Weighted Anderson clusters for a spin-(1, ½, ½, 1) Heisenberg strip with four sites, five hexagons and four octagons per cell

Each cell n ∈ ℤ has spins aₙ, bₙ, cₙ and dₙ of lengths 1, ½, ½ and 1 (ħ = 1), and

H = Σₙ [aₙ·bₙ + bₙ·dₙ + cₙ·aₙ₊₁ + dₙ·cₙ₊₁ + aₙ·aₙ₊₁ + dₙ·dₙ₊₁].

Bound the ground-state energy per cell, e, by sharing each coupling among its copies in a finite cluster, equally and then optimally.

Gaps and percentage ranges come from the printed, rounded bounds, and the ranges are rounded outwards (lower ends down, upper ends up).

If the translates of K add up to H, then e is at least K's lowest level. All bounds are verified and rounded outwards. On the consecutive sites d₁, a₂, b₂, c₂, d₂, a₃ (written d₁…a₃), equal shares give

K = a₂·b₂ + b₂·d₂ + c₂·a₃ + d₁·c₂ + a₂·a₃ + d₁·d₂.

The lowest sectors of K begin at −6.181 for total spin 0 (9 multiplets), −5.482 for 1 (21), −4.075 for 2 (21) and −2.076 for 3 (13). So e ≥ −6.181.

On a₁…d₂, equal shares give

K = (1/2) (a₁·b₁ + a₂·b₂ + b₁·d₁ + b₂·d₂) + c₁·a₂ + d₁·c₂ + a₁·a₂ + d₁·d₂.

The lowest sectors of K begin at −6.102 for total spin 0 (30 multiplets), −5.770 for 1 (72), −5.143 for 2 (76) and −3.453 for 3 (52). So e ≥ −6.102.

The lowest multiplet has ⟨a₁·b₁⟩ = −0.84 and ⟨a₂·b₂⟩ = −0.41; ⟨b₁·d₁⟩ = −0.41 and ⟨b₂·d₂⟩ = −0.84. To first order, moving part of a positive coupling to a copy with a higher mean raises the level. Optimizing and rounding gives

K = 0.2 a₁·b₁ + 0.8 a₂·b₂ + 0.8 b₁·d₁ + 0.2 b₂·d₂ + c₁·a₂ + d₁·c₂ + a₁·a₂ + d₁·d₂.

The lowest sectors of K begin at −5.968 for total spin 0, −5.853 for 1, −5.608 for 2 and −3.741 for 3. So e ≥ −5.968.

Matrix-product states of bond dimension χ give e ≤ −4.434 (χ = 2), −4.838 (χ = 4), −4.952 (χ = 8), −4.986 (χ = 16), −4.998 (χ = 32) and −5.000 (χ = 48). For 9 of the 15 clusters tried, picked by their results, the table has the lower bound with equal shares, that level's total spin, and the bound with optimized shares. A gap is the distance to −5.000 as a fraction of |e| ≈ 5.000.

cluster | spins | states | equal shares | total spin | gap | optimized | gap | time
d₁…a₃ | 6 | 324 | −6.181 | 0 | 24% | −6.181 | 24% | 0.01 s
c₁…a₃ | 7 | 648 | −6.016 | ½ | 20% | −6.016 | 20% | 0.03 s
b₁…a₃ | 8 | 1296 | −5.907 | 0 | 18% | −5.907 | 18% | 0.04 s
b₁…b₃ | 9 | 2592 | −5.855 | ½ | 17% | −5.798 | 16% | 0.09 s
c₁…c₃ | 9 | 2592 | −5.855 | ½ | 17% | −5.798 | 16% | 0.1 s
a₁…a₃ | 9 | 3888 | −5.627 | 1 | 13% | −5.582 | 12% | 0.2 s
d₁…d₃ | 9 | 3888 | −5.627 | 1 | 13% | −5.582 | 12% | 0.2 s
d₁…a₄ | 10 | 11664 | −5.481 | 0 | 9.6% | −5.345 | 6.9% | 0.5 s
a₁…c₃ | 11 | 15552 | −5.561 | 1 | 11% | −5.497 | 9.9% | 1 s

So −5.345 ≤ e ≤ −5.000. The lower bound comes from the row d₁…a₄, whose shares are listed below. On b₁…b₃ optimizing gains 0.057. With the rest kept equal, reweighting aₙ·bₙ alone recovers 51% of the unrounded gain; bₙ·dₙ alone, 29%; cₙ·aₙ₊₁ alone, 89% (separate gains need not add up).

On d₁…a₄, the rounded shares below, listed from left to right, prove e ≥ −5.345. At the optimum, some state of the lowest level gives all copies of a term one mean. The means are uncertified.

term | copies' means at equal shares | new shares | common mean at the optimum | trial state
aₙ·bₙ | −0.84, −0.55 | 0.26, 0.74 | −0.699 | −0.661
bₙ·dₙ | −0.55, −0.84 | 0.74, 0.26 | −0.699 | −0.660
cₙ·aₙ₊₁ | −0.55, −0.84 | 0.74, 0.26 | −0.699 | −0.660
dₙ·cₙ₊₁ | −0.84, −0.55 | 0.26, 0.74 | −0.699 | −0.660
aₙ·aₙ₊₁ | −1.35, −1.35 | 0.5, 0.5 | −1.275 | −1.180
dₙ·dₙ₊₁ | −1.35, −1.35 | 0.5, 0.5 | −1.275 | −1.180

The classical energy is −4, so fluctuations deepen it by 25.0 to 33.7%. Linear spin-wave theory gives −4.9481, above [−5.345, −5.000].

With coupling J on dₙ·dₙ₊₁, the cluster a₁…d₂ has these rounded best shares. The upper bounds use χ ≤ 16.

J | equal-share bound | shares of aₙ·bₙ | bₙ·dₙ | e ≥ | e ≤
0.25 | −5.045 | 0.5, 0.5 | 1, 0 | −4.960 | −4.178
0.5 | −5.370 | 0.5, 0.5 | 1, 0 | −5.258 | −4.424
1.5 | −6.903 | 0, 1 | 0.75, 0.25 | −6.770 | −5.592
2 | −7.755 | 0, 1 | 0.75, 0.25 | −7.626 | −6.221